Three charges: a lower bound from the local energy, built term by term

Particles 1, 2 and 3 move with masses 1, 4 and 0.5 and charges −1, −1 and 1.5, and their centre of mass is at rest. The distances of 1 and 2 from 3 are a and b, and from each other u. Throughout, ∇² stands for Σ∇ᵢ²/mᵢ and ∇f·∇g for Σ∇ᵢf·∇ᵢg/mᵢ, summed over the moving particles. E is the ground-state energy. In units with ħ = 1, in which the Coulomb energy of unit charges at unit distance is 1,
  H = −∇²/2 + V, with V = −3/(2a) − 3/(2b) + 1/u.
A large variational calculation gives E ≈ −0.60735 (computed), and the continuum starts at −0.5. The task is to prove a lower bound without a basis set.

The configurations are |a − b| ≤ u ≤ a + b. The cosines of the triangle's angles at 1, 2 and 3 are c₁ = (a² + u² − b²)/(2au), c₂ = (b² + u² − a²)/(2bu) and c = (a² + b² − u²)/(2ab). The lowest state is unique and has no nodes, so it is a function of a, b and u. With Δ = ∇²,
  |∇a|² = 3, |∇b|² = 9/4, |∇u|² = 5/4, ∇a·∇b = 2c, ∇a·∇u = c₁, ∇b·∇u = c₂/4, Δa = 6/a, Δb = 9/(2b), Δu = 5/(2u).

The local energy of φ = exp(−S) is
  W = Hφ/φ = V + ΔS/2 − |∇S|²/2.
For any state ψ of this form, integration by parts gives ⟨ψ|H − W|ψ⟩ = ∫|∇ψ − ψ∇φ/φ|²/2 ≥ 0, so E ≥ inf W (Barta's inequality). Here S must be finite inside the region. It may have cusps, but no kink across a surface, which would add a delta function to W. W is concave in the coefficients of S, so optimizing them is a convex problem with one constraint for each configuration, and only a few constraints are active. Adding a multiple of f to S changes W at the rate Δf/2 − ∇S·∇f. It can raise the best bound by at most its coefficient times the sum of these rates, weighted by the active constraints' Lagrange multipliers. Limits are for ε → 0⁺. Where W diverges, the constraint is that its leading coefficient is not negative, and the rates are those of that coefficient. The rates use the printed coefficients. Multipliers and optimized values are only computed. The multipliers add up to 1, apart from those where W diverges, and negligible ones are left out. “Proved” means that W ≥ the bound, with its denominators cleared, was verified rigorously for all configurations by Bernstein subdivision. Proved bounds are rounded down, and the gaps and their percentages come from the bounds and E as printed.

Start with S = αa + βb + γu, for which
  W = 3(2α − 1)/(2a) + 3(3β − 2)/(4b) + (5γ + 4)/(4u) − 3α²/2 − 9β²/8 − 5γ²/8 − 2αβc − αγc₁ − βγc₂/4.
With γ = 0, β = 0.67 and α = 0.5, E ≥ −1.56 is proved, which leaves a gap of 0.95 to the computed E.
At the optimum, the active constraints are:
  (1) a = 1/ε + 5, b = 5, u = 1/ε (particle 1 far away, in line on the same side of 3): W → −3α²/2 − 2αβ − αγ − 9β²/8 + βγ/4 − 5γ²/8 + 9β/20 − 3/10, multiplier 0.5
  (2) a = 5, b = 1/ε + 5, u = 1/ε (particle 2 far away, in line on the same side of 3): W → −3α²/2 − 2αβ + αγ − 9β²/8 − βγ/4 − 5γ²/8 + 3α/5 − 3/10, multiplier 0.5
  (3) a = 5 + ε, b = ε, u = 5 (particle 2 at 3, in line on the same side of 3): εW → 9β/4 − 3/2, multiplier 1
  (4) a = ε, b = 5 + ε, u = 5 (particle 1 at 3, in line on the same side of 3): εW → 3α − 3/2, multiplier 0.84
Constraint (1) lies on a = 1/ε + ℓ, b = ℓ, u = 1/ε for some ℓ, where
  W → 3(3β − 2)/(4ℓ) − 3(α + 2β/3 + γ/3)²/2 − 11(β − γ)²/24.

Each new term comes from a scan of simple ones, with constants sized from the variational wave function. Every candidate in turn is added, with all the coefficients roughly optimized, and one is picked by how much of the gap it closes, with a penalty for a long Δf. The other candidates shown are sampled afterwards, favouring those that gain, but leaving out any that beat it or nearly tie. Pairs of the candidates shown are tried too, though some may be skipped. A pair is kept only if it looks clearly better than those tried that include the term picked and have no tiny coefficient. The search also tries dropping a term that it added earlier, or changing any constant in it. These tries are reported only when they are adopted.

Round 1. About 180 candidates are tried for a term δf, including these:
  f = ln(10 + b), Δf = 9/(2b(10 + b)) − 9/(4(10 + b)²).
  f = a²/(2 + b + u), Δf = 18/(2 + b + u) − 9a²/(2b(2 + b + u)²) − 5a²/(2u(2 + b + u)²) − 4a(2c + c₁)/(2 + b + u)² + a²(7 + c₂)/(2 + b + u)³.
  f = ln(10 + a), Δf = 6/(a(10 + a)) − 3/(10 + a)².
  f = (u − a)²/(3 + a + u), Δf = −12(u − a)/(a(3 + a + u)) + 5(u − a)/(u(3 + a + u)) + (17 − 8c₁)/(2(3 + a + u)) − 6(u − a)²/(a(3 + a + u)²) − 5(u − a)²/(2u(3 + a + u)²) + 7(u − a)/(3 + a + u)² + (17 + 8c₁)(u − a)²/(2(3 + a + u)³).
  f = ln(5 + u), Δf = 5/(2u(5 + u)) − 5/(4(5 + u)²).
  f = ab/(a + b + u), Δf = 9a/(2b(a + b + u)) + 6b/(a(a + b + u)) + 4c/(a + b + u) − a(18 + 8c + c₂)/(2(a + b + u)²) − 5ab/(2u(a + b + u)²) − 2b(6 + 2c + c₁)/(a + b + u)² + ab(13 + 8c + 4c₁ + c₂)/(a + b + u)³.
  f = ab/(20 + a + b)², Δf = 9a/(2b(20 + a + b)²) + 6b/(a(20 + a + b)²) + 4c/(20 + a + b)² − 2a(9 + 4c)/(20 + a + b)³ − 8b(3 + c)/(20 + a + b)³ + 3ab(21 + 16c)/(2(20 + a + b)⁴).
The rates are left out, because not all their weighted sums are reliable.
With all the coefficients optimized again:
  f | best δ | bound
  ln(10 + b) | 0.75 | −1.51
  a²/(2 + b + u) | −0.29 | −1.50
  ln(10 + a) | 0.59 | −1.50
  (u − a)²/(3 + a + u) | no gain (meaning under about 1% of what is left to gain)
  ln(5 + u) | no gain
  ab/(a + b + u) | 0.26 | −1.25
  ab/(20 + a + b)² | no gain
Some of their pairs, including the one that looked best, as δf + ηg:
  f | g | best δ, η | bound
  ln(10 + a) | ab/(a + b + u) | 5.7, 0.69 | −0.99
  a²/(2 + b + u) | ab/(20 + a + b)² | −0.29, 0.90 | −1.50
  ln(10 + b) | a²/(2 + b + u) | 8.5, −0.27 | −0.82
  a²/(2 + b + u) | ab/(a + b + u) | −0.093, 0.39 | −1.10
Keep ln(10 + b) and a²/(2 + b + u), so that S = αa + βb + γu + δ ln(10 + b) + ηa²/(2 + b + u).
With η = −0.27, δ = 8.4, γ = 0.18, β = −0.17 and α = 0.57, E ≥ −0.83 is proved, which leaves a gap of 0.22.
At the optimum, the active constraints are:
  (1) a = 5.18, b = 1.41, u = 4.65 (60° apart as seen from 3): multiplier 0.5
  (2) a = 0.8, b = 3.7, u = 2.9 (in line on the same side of 3): multiplier 0.38
  (3) a = 1/ε, b = 1/ε², u = 1/ε² + 1/ε (both far away, in line on opposite sides of 3): W → −3α²/2 + 2αβ − αγ − 9β²/8 − βγ/4 − 5γ²/8, multiplier 0.06
  (4) a = 1/ε, b = 2, u = 1/ε + 2 (particle 1 far away, in line on opposite sides of 3): multiplier 0.06
  (5) a = ε + ε², b = ε², u = ε (both at 3, in line on the same side of 3): ε²W → 9β/4 + 9δ/40 − 3/2, multiplier 0.25
Constraint (4) lies on a = 1/ε, b = ℓ, u = 1/ε + ℓ for some ℓ, where
  W → 3(3β − 3η − 2)/(4ℓ) + 9δ/(4ℓ(10 + ℓ)) − 9δ/(8(10 + ℓ)²) − 3(α − 2β/3 + γ/3 + 7η/3 − 2δ/(3(10 + ℓ)))²/2 − 11(β + γ − 2η + δ/(10 + ℓ))²/24.

Round 2. About 180 candidates are tried for a term ζf, including these:
  f = u²/(2 + a + b)², Δf = 15/(2(2 + a + b)²) − 12u²/(a(2 + a + b)³) − 9u²/(b(2 + a + b)³) − 2u(4c₁ + c₂)/(2 + a + b)³ + 3u²(21 + 16c)/(2(2 + a + b)⁴).
  f = (a − b)/(5 + a + b), Δf = 6/(a(5 + a + b)) − 9/(2b(5 + a + b)) − 6(a − b)/(a(5 + a + b)²) − 9(a − b)/(2b(5 + a + b)²) − 3/(2(5 + a + b)²) + (21 + 16c)(a − b)/(2(5 + a + b)³).
  f = u²/(20 + a + b)², Δf = 15/(2(20 + a + b)²) − 12u²/(a(20 + a + b)³) − 9u²/(b(20 + a + b)³) − 2u(4c₁ + c₂)/(20 + a + b)³ + 3u²(21 + 16c)/(2(20 + a + b)⁴).
  f = u/(5 + a + b), Δf = 5/(2u(5 + a + b)) − (4c₁ + c₂)/(2(5 + a + b)²) − 6u/(a(5 + a + b)²) − 9u/(2b(5 + a + b)²) + u(21 + 16c)/(2(5 + a + b)³).
With all the coefficients optimized again:
  f | rates at (1), (2), (3), (4), (5) | weighted sum | best ζ | bound
  u²/(2 + a + b)² | 0.12, 0.28, 0, 0, 0 | 0.17 | 0.54 | −0.752
  (a − b)/(5 + a + b) | −0.034, 0.27, 0, 0, −0.45 | −0.027 | −1.1 | −0.800
  u²/(20 + a + b)² | 0.00096, 0.0092, 0, 0, 0 | 0.0040 | 4.9 | −0.807
  u/(5 + a + b) | 0.032, 0.10, 0, 0, 0 | 0.054 | 2.4 | −0.762
Keep u²/(2 + a + b)², so that S = αa + βb + γu + δ ln(10 + b) + ηa²/(2 + b + u) + ζu²/(2 + a + b)².
With ζ = 0.5, η = −0.27, δ = 8, γ = 0.09, β = −0.126 and α = 0.58, E ≥ −0.757 is proved, which leaves a gap of 0.15.
At the optimum, the active constraints are:
  (1) a = 4.79, b = 1.52, u = 4.25 (60° apart as seen from 3): multiplier 0.56
  (2) a = 1.14, b = 4.09, u = 2.95 (in line on the same side of 3): multiplier 0.28
  (3) a = 2.76, b = 0.43, u = 3.19 (in line on opposite sides of 3): multiplier 0.11
  (4) a = 1/ε, b = 2, u = 1/ε + 2 (particle 1 far away, in line on opposite sides of 3): multiplier 0.03
  (5) a = 1/ε, b = 1/ε², u = 1/ε² + 1/ε (both far away, in line on opposite sides of 3): W → −3α²/2 + 2αβ − αγ − 9β²/8 − βγ/4 − 5γ²/8, multiplier 0.02
  (6) a = ε, b = 5 + ε, u = 5 (particle 1 at 3, in line on the same side of 3): εW → 3α − 150ζ/343 − 3/2, multiplier 0.071

Round 3. About 180 candidates are tried for a term κf, including these:
  f = b²/(3 + a + u)², Δf = 27/(2(3 + a + u)²) − 12b²/(a(3 + a + u)³) − 5b²/(u(3 + a + u)³) − 2b(8c + c₂)/(3 + a + u)³ + 3b²(17 + 8c₁)/(2(3 + a + u)⁴).
  f = (b − u)²/(1 + a), Δf = 9(b − u)/(b(1 + a)) − 5(b − u)/(u(1 + a)) + (7 − c₂)/(1 + a) − 6(b − u)²/(a(1 + a)²) + 4(b − u)(c₁ − 2c)/(1 + a)² + 6(b − u)²/(1 + a)³.
  f = b/(10 + a + u), Δf = 9/(2b(10 + a + u)) − (8c + c₂)/(2(10 + a + u)²) − 6b/(a(10 + a + u)²) − 5b/(2u(10 + a + u)²) + b(17 + 8c₁)/(2(10 + a + u)³).
  f = (b − u)²/(2 + b + u), Δf = 9(b − u)/(b(2 + b + u)) − 5(b − u)/(u(2 + b + u)) + (7 − c₂)/(2 + b + u) − 9(b − u)²/(2b(2 + b + u)²) − 5(b − u)²/(2u(2 + b + u)²) − 4(b − u)/(2 + b + u)² + (7 + c₂)(b − u)²/(2 + b + u)³.
  f = (u − a)³/(10 + b)², Δf = −18(u − a)²/(a(10 + b)²) + 15(u − a)²/(2u(10 + b)²) + 3(17 − 8c₁)(u − a)/(2(10 + b)²) − 9(u − a)³/(b(10 + b)³) + 3(8c − c₂)(u − a)²/(10 + b)³ + 27(u − a)³/(2(10 + b)⁴).
  f = (a − b)²/(20 + a + b)³, Δf = 12(a − b)/(a(20 + a + b)³) − 9(a − b)/(b(20 + a + b)³) + (21 − 16c)/(2(20 + a + b)³) − 18(a − b)²/(a(20 + a + b)⁴) − 27(a − b)²/(2b(20 + a + b)⁴) − 9(a − b)/(20 + a + b)⁴ + 3(21 + 16c)(a − b)²/(20 + a + b)⁵.
With all the coefficients optimized again:
  f | rates at (1), (2), (3), (4), (5), (6) | weighted sum | best κ | bound
  b²/(3 + a + u)² | 0.014, −0.35, 0.078, 0, 0, −0.29 | −0.10 | −0.86 | −0.712
  (b − u)²/(1 + a) | 0.91, −2.0, −7.4, −1.1, −2.1, 0 | −0.94 | −0.017 | −0.744
  b/(10 + a + u) | −0.0050, −0.13, 0.27, 0, 0, −0.067 | −0.014 | −0.70 | −0.746
  (b − u)²/(2 + b + u) | 0.63, −0.19, −4.5, 1.4, 0, 0 | −0.15 | no gain
  (u − a)³/(10 + b)² | −0.0230, 0.198, 0.0152, −0.0812, 1.42, −1 | −0.00080 | no gain
  (a − b)²/(20 + a + b)³ | −0.0000075, −0.00047, −0.00067, 0, 0, −0.0025 | −0.00039 | −71 | −0.739
Keep b²/(3 + a + u)², so that S = αa + βb + γu + δ ln(10 + b) + ηa²/(2 + b + u) + ζu²/(2 + a + b)² + κb²/(3 + a + u)².
With κ = −0.9, ζ = 0.5, η = −0.242, δ = 5.3, γ = −0.01, β = 0.163 and α = 0.515, E ≥ −0.715 is proved, which leaves a gap of 0.11.
At the optimum, the active constraints are:
  (1) a = 3.81, b = 1.5, u = 3.37 (62° apart as seen from 3): multiplier 0.78
  (2) a = 2.4, b = 9.6, u = 7.2 (in line on the same side of 3): multiplier 0.1
  (3) a = 2.07, b = 0.38, u = 2.45 (in line on opposite sides of 3): multiplier 0.05
  (4) a = 1/ε, b = 3, u = 1/ε + 3 (particle 1 far away, in line on opposite sides of 3): multiplier 0.04
  (5) a = 0.22, b = 1.78, u = 2 (in line on opposite sides of 3): multiplier 0.03

Round 4. About 180 candidates are tried for a term νf, including these:
  f = (b − u)²/(5 + b + u), Δf = 9(b − u)/(b(5 + b + u)) − 5(b − u)/(u(5 + b + u)) + (7 − c₂)/(5 + b + u) − 9(b − u)²/(2b(5 + b + u)²) − 5(b − u)²/(2u(5 + b + u)²) − 4(b − u)/(5 + b + u)² + (7 + c₂)(b − u)²/(5 + b + u)³.
  f = u²/(2 + u), Δf = 15/(2(2 + u)) − 15u/(2(2 + u)²) + 5u²/(2(2 + u)³).
  f = ln(2 + u), Δf = 5/(2u(2 + u)) − 5/(4(2 + u)²).
  f = au/(3 + a + u)², Δf = 5a/(2u(3 + a + u)²) + 6u/(a(3 + a + u)²) + 2c₁/(3 + a + u)² − 2a(5 + 2c₁)/(3 + a + u)³ − 4u(6 + c₁)/(3 + a + u)³ + 3au(17 + 8c₁)/(2(3 + a + u)⁴).
  f = 1/(20 + b + u), Δf = −9/(2b(20 + b + u)²) − 5/(2u(20 + b + u)²) + (7 + c₂)/(20 + b + u)³.
  f = ln(100 + u²), Δf = 15/(2(100 + u²)) − 5u²/(100 + u²)².
One more from the sample is left out, because its weighted sum of rates is unreliable.
With all the coefficients optimized again:
  f | rates at (1), (2), (3), (4), (5) | weighted sum | best ν | bound
  (b − u)²/(5 + b + u) | 0.48, −0.30, −2.5, 2.7, 0.28 | 0.34 | 0.081 | −0.700
  u²/(2 + u) | 0.047, 0.46, −0.013, −0.52, −0.036 | 0.060 | 0.57 | −0.700
  ln(2 + u) | −0.018, 0.044, −0.051, 0, −0.077 | −0.015 | −0.36 | −0.708
  au/(3 + a + u)² | −0.015, −0.040, 0.014, 0, 0.80 | 0.009 | 0.25 | −0.710
  1/(20 + b + u) | 0.00044, 0.00086, −0.0089, 0, −0.0016 | −0.000064 | no gain
  ln(100 + u²) | 0.010, 0.047, 0.0064, 0, 0.0053 | 0.013 | 2.2 | −0.695
Keep ln(100 + u²), so that S = αa + βb + γu + δ ln(10 + b) + ηa²/(2 + b + u) + ζu²/(2 + a + b)² + κb²/(3 + a + u)² + ν ln(100 + u²).
With ν = 2, κ = −0.9, ζ = 0.5, η = −0.25, δ = 5.3, γ = −0.15, β = 0.165 and α = 0.514, E ≥ −0.698 is proved, which leaves a gap of 0.091.
At the optimum, the active constraints are:
  (1) a = 10.8, b = 2.3, u = 9.9 (61° apart as seen from 3): multiplier 0.472
  (2) a = 2.31, b = 1.08, u = 2.23 (72° apart as seen from 3): multiplier 0.25
  (3) a = 1.6, b = 3.7, u = 2.9 (49° apart as seen from 3): multiplier 0.17
  (4) a = 2, b = 0.43, u = 2.43 (in line on opposite sides of 3): multiplier 0.08
  (5) a = 0.22, b = 1.71, u = 1.93 (in line on opposite sides of 3): multiplier 0.02
  (6) a = 1/ε, b = 3, u = 1/ε + 3 (particle 1 far away, in line on opposite sides of 3): multiplier 0.008

Round 5. About 170 candidates are tried for a term τf, including these:
  f = ln(5 + a), Δf = 6/(a(5 + a)) − 3/(5 + a)².
  f = (a − b)/(20 + a + b), Δf = 6/(a(20 + a + b)) − 9/(2b(20 + a + b)) − 6(a − b)/(a(20 + a + b)²) − 9(a − b)/(2b(20 + a + b)²) − 3/(2(20 + a + b)²) + (21 + 16c)(a − b)/(2(20 + a + b)³).
  f = (a − b)/(5 + a + b).
  f = (u − a)²/(30 + a + u)², Δf = −12(u − a)/(a(30 + a + u)²) + 5(u − a)/(u(30 + a + u)²) + (17 − 8c₁)/(2(30 + a + u)²) − 12(u − a)²/(a(30 + a + u)³) − 5(u − a)²/(u(30 + a + u)³) + 14(u − a)/(30 + a + u)³ + 3(17 + 8c₁)(u − a)²/(2(30 + a + u)⁴).
With all the coefficients optimized again:
  f | rates at (1), (2), (3), (4), (5), (6) | weighted sum | best τ | bound
  ln(5 + a) | −0.066, −0.021, −0.039, 0.25, 2.4, 0 | 0.025 | 1.0 | −0.680
  (a − b)/(20 + a + b) | 0.0059, −0.022, 0.031, −0.12, 0.58, 0 | 0.0046 | 0.28 | −0.694
  (a − b)/(5 + a + b) | 0.036, −0.062, 0.048, −0.50, 2.1, 0 | 0.012 | no gain
  (u − a)²/(30 + a + u)² | 0.00035, 0.0020, 0.0052, 0.00054, −0.043, 0 | 0.00073 | no gain
Keep ln(5 + a), so that S = αa + βb + γu + δ ln(10 + b) + ηa²/(2 + b + u) + ζu²/(2 + a + b)² + κb²/(3 + a + u)² + ν ln(100 + u²) + τ ln(5 + a).
With τ = 1, ν = 3.5, κ = −0.8, ζ = 0.6, η = −0.18, δ = 6, γ = −0.21, β = 0.115 and α = 0.341, E ≥ −0.683 is proved, which leaves a gap of 0.076.

In all, S = 0.341a + 0.115b − 0.21u + 6 ln(10 + b) − 0.18a²/(2 + b + u) + 0.6u²/(2 + a + b)² − 0.8b²/(3 + a + u)² + 3.5 ln(100 + u²) + ln(5 + a)
gives E ≥ −0.683. The gap is 7.9% of the first one, and 70% of the binding energy. Optimized, all the terms give −0.680, and leaving out one that was added earlier would give:
  without ln(10 + b): −1.50
  without a²/(2 + b + u): −0.768
  without u²/(2 + a + b)²: −0.730
  without b²/(3 + a + u)²: −0.742
  without ln(100 + u²): −0.709